A spin-8 Bose gas with collision energies 6, 2, 0, 6, 5, 5, 3, 3, 5: bounds for all particle numbers

N bosons of spin f = 8 share one spatial mode, so each has 17 states. With n_F the number of pairs of total spin F = 0, 2, 4, 6, 8, 10, 12, 14, 16,
H = 6 n₀ + 2 n₂ + 6 n₆ + 5 n₈ + 5 n₁₀ + 3 n₁₂ + 3 n₁₄ + 5 n₁₆.
Bound the ground-state energy E_N for every N, and the energy per pair e = lim 2E_N/N².

Bounds are rounded outwards (lower ones down, upper ones up), and the certificate's constant and x_F terms down. Gaps and percentages come from the printed numbers, and pair fractions are rounded to sum to 1.

The energy per pair is linear in the fractions x_F of pairs with each F, and any condensate bounds it from above. In one Zeeman state the x_F are squared Clebsch–Gordan coefficients, and the energies are about 5 for |8⟩, 4.032 for |7⟩, 3.801 for |6⟩, 4.245 for |5⟩, 4.374 for |4⟩, 4.624 for |3⟩, 3.824 for |2⟩, 3.812 for |1⟩ and 4.027 for |0⟩. The lowest has x = (0, 0, 0, 0, 0, 0, 91/261, 70/279, 360/899). Among all superpositions of two Zeeman states, the following have the two lowest interior minima. The state √p |6⟩ + √(1 − p) |−3⟩ has at most (3417/899) p² + 4.6239 (1 − p)² + 5.5338 p(1 − p), which is at most 3.432 at p = 0.642. The state √p |5⟩ + √(1 − p) |−2⟩ has at most 4.2448 p² + 3.8238 (1 − p)² + 6.1722 p(1 − p), which is at most 3.537 at p = 0.389. Varying all 17 amplitudes gives e ≤ 3.432, with x ≈ (0, 0, 0.115, 0.028, 0.127, 0.016, 0.326, 0.184, 0.204).

For k = 1, …, 16, the rank-k multipole's square, N + 2 Σ R_k(F) n_F with the 6j symbol R_k(F) = 17{8 8 F; 8 8 k}, isn't negative. So G_k = Σ R_k(F) x_F ≥ −1/(N − 1), which tends to 0. Minimizing over the x_F under such conditions bounds e from below. Start from e ≥ 0 at x₄ = 1, and each time impose the violated one that gains most. Only the closest runners-up are named, and bounds come from the unrounded minima.
1. G₁ = (−72 x₀ − 69 x₂ − 62 x₄ − 51 x₆ − 36 x₈ − 17 x₁₀ + 6 x₁₂ + 33 x₁₄ + 64 x₁₆)/72 is −31/36 there. Imposing G₁ ≥ 0 gives e ≥ 1.957, at x₄ = 33/95 and x₁₄ = 62/95. In its place, G₃ (which was −0.29) would give 1.871, G₁₄ (which was −0.29) would give 1.331 and G₈ (which was −0.28) would give 1.302.
2. G₁₄ ≈ x₀ − 0.182 x₂ − 0.2851 x₄ + 0.3483 x₆ + 0.2886 x₈ + 0.0667 x₁₀ + 0.0055 x₁₂ + 0.0001 x₁₄ + 5×10⁻⁷ x₁₆ is −0.099 there. Imposing G₁₄ ≥ 0 gives e ≥ 2.433, at x₀ ≈ 0.0752, x₄ ≈ 0.2642 and x₁₄ ≈ 0.6606. In its place, G₃ (which was −0.40) would give 2.366, G₄ (which was −0.19) would give 2.252 and G₁₁ (which was −0.12) would give 2.243.
3. G₃ = (−1596 x₀ − 1211 x₂ − 469 x₄ + 301 x₆ + 714 x₈ + 505 x₁₀ − 231 x₁₂ − 735 x₁₄ + 784 x₁₆)/1596 is −0.457 there. Imposing G₃ ≥ 0 gives e ≥ 3.127, at x₄ ≈ 0.136, x₈ ≈ 0.123, x₁₂ ≈ 0.596 and x₁₆ ≈ 0.145. In its place, G₁₃ (which was −0.10) would give 2.668.
4. G₆ = (136344 x₀ + 33787 x₂ − 57638 x₄ − 14231 x₆ + 48156 x₈ − 12701 x₁₀ − 29146 x₁₂ + 47489 x₁₄ + 10816 x₁₆)/136344 is −0.130 there. Imposing G₆ ≥ 0 gives e ≥ 3.137, at x₀ ≈ 0.104, x₄ ≈ 0.377, x₈ ≈ 0.010, x₁₄ ≈ 0.041 and x₁₆ ≈ 0.468. In its place, G₈ (which was −0.067) would give 3.130.
5. G₁₁ = (−78660 x₀ + 38985 x₂ − 29325 x₄ + 25845 x₆ − 25074 x₈ + 19861 x₁₀ + 17561 x₁₂ + 1721 x₁₄ + 16 x₁₆)/78660 is −0.247 there. Imposing G₁₁ ≥ 0 gives e ≥ 3.288, at x₂ ≈ 0.0621, x₄ ≈ 0.1368, x₈ ≈ 0.1681, x₁₂ ≈ 0.3207, x₁₄ ≈ 0.0997 and x₁₆ ≈ 0.2126. In its place, G₁₃ (which was −0.14) would give 3.149.
6. G₈ = (56810 x₀ − 7475 x₂ − 15755 x₄ + 20065 x₆ − 12219 x₈ + 3133 x₁₀ − 455 x₁₂ + 16393 x₁₄ + 676 x₁₆)/56810 is −0.0535 there. Imposing G₈ ≥ 0 gives e ≥ 3.359, at x₄ ≈ 0.122, x₆ ≈ 0.007, x₈ ≈ 0.107, x₁₂ ≈ 0.329, x₁₄ ≈ 0.188 and x₁₆ ≈ 0.247. In its place, G₇ (which was −0.026) would give 3.304.
All 16 now hold. As Σ x_F = 1,
6 x₀ + 2 x₂ + 6 x₆ + 5 x₈ + 5 x₁₀ + 3 x₁₂ + 3 x₁₄ + 5 x₁₆ ≥ 3.359 + 2.681 G₁₄ + 3.09 G₃ + 1.234 G₆ + 1.583 G₁₁ + 2.075 G₈ + 1.324 x₀ + 0.6562 x₂ + 0.0852 x₁₀,
so for every N, 3.359 N(N − 1) − 10.663 N ≤ 2E_N ≤ 3.432 N(N − 1). This certificate is rounded.

Unrounded, the best condensate has, for k ≤ 8, G₁ ≈ 0.11, G₂ ≈ 0.0024, G₃ ≈ 0.0016, G₄ ≈ 0.077, G₅ ≈ 0.14, G₆ ≈ 0.0021, G₇ ≈ 0.0053, G₈ ≈ 0.0043. With its energy rounded up to 3.432, the excess of 0.073 over 3.359 comes from the certificate's terms (multiplier times value in the unrounded state), led by 2.681·0.0161 for G₁₄ (59%), 1.583·0.00676 for G₁₁ (15%), 2.075·0.00431 for G₈ (12%), 3.09·0.00157 for G₃ (7%) and 1.234·0.00208 for G₆ (4%).

Any q of the bosons have at least the q-particle ground energy, so that energy per pair also bounds e. It can be taken for the plain H, or after subtracting the best multiples of the G_k.
q | levels | e ≥, plain | e ≥, with G_k | gap | time
2 | 9 | 0.000 | 3.359 | 13% | 3 ms
3 | 41 | 1.921 | 3.359 | 13% | 0.3 s
4 | 177 | 2.237 | 3.359 | 13% | 1 s
Gaps are shares of 611/153 − 3.432, the gain over the mean pair energy. So 3.359 ≤ e ≤ 3.432. With the energy capped at that upper bound, the linear program proves that the optimal condensate has x₀ ≤ 0.027 and a spin per boson, √(72 G₁), of at most 4.19.

At finite N, the bounds on E_N are:
N | ≥ (same certificate) | ≥ (linear program at this N) | ≤ (diagonalization) | ≤ (condensate)
4 | −1.2 | 7.3 | 13.5 | 20.6
5 | 6.9 | 15.1 | 25.9 | 34.4
6 | 18.3 | 25.2 | 40.5 | 51.5
8 | 51.4 | 55.5 | 81.8 | 96.1